The one-dimensional soft-Coulomb model of [He–H–He]²⁺

Three electrons on a continuous line repel by w(r) = 1/√(r² + 1), in atomic units. Fixed nuclei of charges 2, 1 and 2 at x = −3, 0 and 3 attract each with v(x) = −2/√((x + 3)² + 1) − 1/√(x² + 1) − 2/√((x − 3)² + 1). E is the lowest quartet. Nuclear repulsion is not included.

Bounds, including those on v and orbital energies, are rounded outwards (lower ones down, upper ones up). Gaps come from the printed numbers.

Cutting the line at ±10 with Neumann conditions can only lower E, and v ≥ −0.536 outside. With one, two or three electrons out there, their repulsion dropped and the rest bounded as below, the energy is at least −4.195 − 0.536 = −4.731, −2.234 − 2 × 0.536 = −3.306 or −3 × 0.536 = −1.608. So a lower bound for |x| < 10 holds on the whole line, up to −4.731.

At the nuclei, v(0) = −2/√10 − 1 − 2/√10 = −2.265 and v(3) = −2/√37 − 1/√10 − 2 = −2.645. Inside the cuts, orbitals 1 to 7 have energies of at least −2.234, −2.174, −1.861, −1.455, −1.171, −0.911, −0.726. Dropping w gives E ≥ −2.234 − 2.174 − 1.861 = −6.269.

A preliminary trial state gives E ≤ −5.38. Bazley's inequality w ≥ P[P(w + c)⁻¹P]⁻¹P − c holds for any projection P and shift c > 0. If P keeps the orbital products with energy under the cutoff −5.38 + 3c, all others stay at or above −5.38, and a finite matrix gives the bound. Projected singly, the pairs in the orbitals (1,2,3), even or odd under exchange, would trade means for harmonic means:
pair | number | ⟨w⟩ | 1/⟨1/(w + 0.1)⟩ − 0.1
(1,2) odd | 1 | 0.456 − 0.229 ≈ 0.227 | 0.209
(1,3) odd | 1 | 0.456 − 0.105 ≈ 0.351 | 0.315
(2,3) odd | 1 | 0.412 − 0.077 ≈ 0.335 | 0.278
First order is about −6.269 + 0.227 + 0.351 + 0.335 ≈ −5.356. The cutoff −5.08 keeps nine quartets and gives −5.396. The best trial state's main configurations in the first eight orbitals have these uncertified weights.
orbitals | energy | in that matrix's lowest state | in the best trial state
(1,2,3) | −2.234 − 2.174 − 1.861 = −6.269 | 0.9710 | 0.9636
(1,3,4) | −2.234 − 1.861 − 1.455 = −5.550 | 0.0211 | 0.0242
(1,2,5) | −2.234 − 2.174 − 1.171 = −5.579 | 0.0047 | 0.0057
(2,3,5) | −2.174 − 1.861 − 1.171 = −5.206 | 0.0031 | 0.0039
(2,3,7) | −2.174 − 1.861 − 0.726 = −4.761 | left out | 0.0005
(1,4,5) | −2.234 − 1.455 − 1.171 = −4.860 | left out | 0.0004
(3,4,5) | −1.861 − 1.455 − 1.171 = −4.487 | left out | 0.0004
all others | – | 0.0001 | 0.0013

Rayleigh–Ritz with walls at ±10 gives upper bounds, and gaps are relative to w's effect, 0.882.
c | cutoff | Neumann states | lower | upper | gap | time
0.1 | −5.08 | 9 | −5.396 | −5.381 | 1.7% | 30 ms
0.3 | −4.48 | 26 | −5.3894 | −5.3849 | 0.51% | 30 ms
0.7 | −3.28 | 96 | −5.38720 | −5.38633 | 0.099% | 40 ms
1.5 | −0.88 | 408 | −5.38671 | −5.38658 | 0.015% | 90 ms
3 | 3.62 | 1400 | −5.386630 | −5.386619 | 0.0012% | 1.0 s
So −5.386630 ≤ E ≤ −5.386619. The trial state has ⟨Σw⟩ ≈ 0.851 and largest natural occupations 0.999, 0.999, 0.998, 0.002, with 1.045, 0.910 and 1.045 electrons nearest to x = −3, 0 and 3.

Moving the three nuclei gives:
spacings | nuclear repulsion | that plus E
2, 2 | 4w(2) + 4w(4) = 2.7590 | [−3.18542, −3.18528]
2.5, 2.5 | 4w(2.5) + 4w(5) = 2.2700 | [−3.37237, −3.37228]
3, 3 | 4w(3) + 4w(6) = 1.92250701 | [−3.464123, −3.464111]
3.5, 3.5 | 4w(3.5) + 4w(7) = 1.6646 | [−3.50986, −3.50979]
4.5, 4.5 | 4w(4.5) + 4w(9) = 1.3094 | [−3.54651, −3.54644]
The total falls at each step outwards.